The monomer–dimer gas on the stacked checkerboard lattice with two types of bond

The infinite stacked checkerboard lattice has sites A and B in each cell (r₁,r₂,r₃). With a bare letter meaning cell 0, the bonds of type 1 are the translates of A–A(1,0,0), A–B, A–B(1,0,0), A–B(0,−1,0), A–B(1,−1,0) and B–B(0,1,0); those of type 2 are the translates of A–A(0,0,1) and B–B(0,0,1). Dimers cover bonds, no two sharing a site, with activity 2z on type 1 and z on type 2, where z = 1. Bound the pressure p = lim (ln Z)/N per site.

Bounds are rounded outwards (lower ones down, upper ones up), and the gaps between them come from the printed numbers.

By Heilmann–Lieb the matching polynomial's roots are real, with squares x ≤ 4×13 = 52, as a path continues along bonds of total weight at most 13. So p is the mean of g(x) = ½ ln(1 + x), whose derivatives alternate in sign. By Godsil, ⟨xᵏ⟩ counts closed walks of length 2k on the tree of self-avoiding paths, each outward step weighted by its activity over z.

From any site, the paths of 1, 2, … steps weigh 14, 170, 1970, 22642, 258866, and the closed walks of 2, 4, … steps 14, 14² + 6×2×12 + 2×13 = 366, 14³ + 2×14×170 + 6×2×12² + 2×13² + 1970 = 11540, then 398982 and 14578204.
With four rings of 3 bonds per cell, of total weight 32, the mean first departs from that on the tree of all non-reversing paths at k = 3: 11636 − 6×32/2 = 11540.

For k = 0, 1, …, the moments mₖ = ⟨xᵏ⟩ begin 1, 14, 366, 11540, 398982, 14578204, 552727212, 21519399720. The means of (52 − x)xᵏ begin 38, 362, 7492, 201098, 6168860, 205339396.

A Gauss, Radau or Lobatto rule replaces the spectrum by a few weighted nodes with the same moments up to order K, fixing none, one or both ends of x's range as nodes. The others are the roots of a polynomial that is orthogonal under the weight which vanishes at those ends. The rule integrates a Hermite interpolant of g, whose remainder has one sign, so rules with a node at 0 give lower bounds and the others upper bounds.
K = 1: Lobatto gives (19/26) g(0) + (7/26) g(52), so p ≥ 0.534.
   Gauss gives g(14), so p ≤ 1.355.
K = 2: Radau gives (85/183) g(0) + (98/183) g(183/7), so p ≥ 0.883.
   Radau gives (722/807) g(181/19) + (85/807) g(52) ≈ 1.0530 + 0.2091, so p ≤ 1.263.
K = 3: Lobatto gives 0.3944 g(0) + 0.55875 g(3746/181) + 0.04684 g(52) ≈ 0 + 0.8597 + 0.0930, so p ≥ 0.952.
   Gauss, from the roots of 85x² − 3208x + 13802, gives 0.6750 g(4.952) + 0.32503 g(32.789) ≈ 0.6020 + 0.5721, so p ≤ 1.175.
K = 4: Radau, from the roots of 6901x² − 340527x + 3213953, gives 0.3025 g(0) + 0.4829 g(12.71) + 0.2146 g(36.63) ≈ 0 + 0.632 + 0.389, so p ≥ 1.021.
   Radau, from the roots of 38413x² − 1232405x + 4166853, gives 0.6052 g(3.841) + 0.3727 g(28.24) + 0.02212 g(52) ≈ 0.4772 + 0.6290 + 0.0439, so p ≤ 1.151.
K = 5: Lobatto, from the roots of x² − 43.59x + 346.6, gives 0.2710 g(0) + 0.4568 g(10.46) + 0.2614 g(33.13) + 0.01077 g(52) ≈ 0 + 0.557 + 0.461 + 0.021, so p ≥ 1.039.
   Gauss, from the roots of 972341x³ − 59244082x² + 877969913x − 1829059910, gives 0.49375 g(2.4821) + 0.35613 g(19.418) + 0.15012 g(39.029) ≈ 0.30801 + 0.53712 + 0.27694, so p ≤ 1.123.

Gaps are relative to the last row's midpoint, p ≈ 1.09.
K | p ≥ | p ≤ | gap/p
6 | 1.061 | 1.114 | 4.9%
7 | 1.068 | 1.103 | 3.2%
8 | 1.076 | 1.099 | 2.1%
9 | 1.078 | 1.095 | 1.6%
These rules and 9 exact moments took 1 s. The Mayer series begins 7 − 183/2 + 5770/3 − 199491/4 ≈ −48034, with growing terms. At K = 8, knowing only x ≤ 104 gives p ≤ 1.101, and having no ceiling p ≤ 1.103, which multiply the gap by 1.1 and 1.2.

The covered share of the sites is ρ = ⟨zx/(1 + zx)⟩. Its derivatives in x alternate too, and the rules without the top node are Padé approximants. These are the first few.
ρ ≤ 14z/(1 + 14z) ≤ 0.9334
ρ ≥ 98z/(7 + 183z) ≥ 0.5157
ρ ≤ (1190z + 13802z²)/(85 + 3208z + 13802z²) ≤ 0.8770
ρ ≥ (96614z + 2241612z²)/(6901 + 340527z + 3213953z²) ≥ 0.6565
K = 9 gives 0.749 ≤ ρ ≤ 0.796. The Bethe approximation, which ignores rings, gives p ≈ 1.0903, and that is not excluded by the bounds.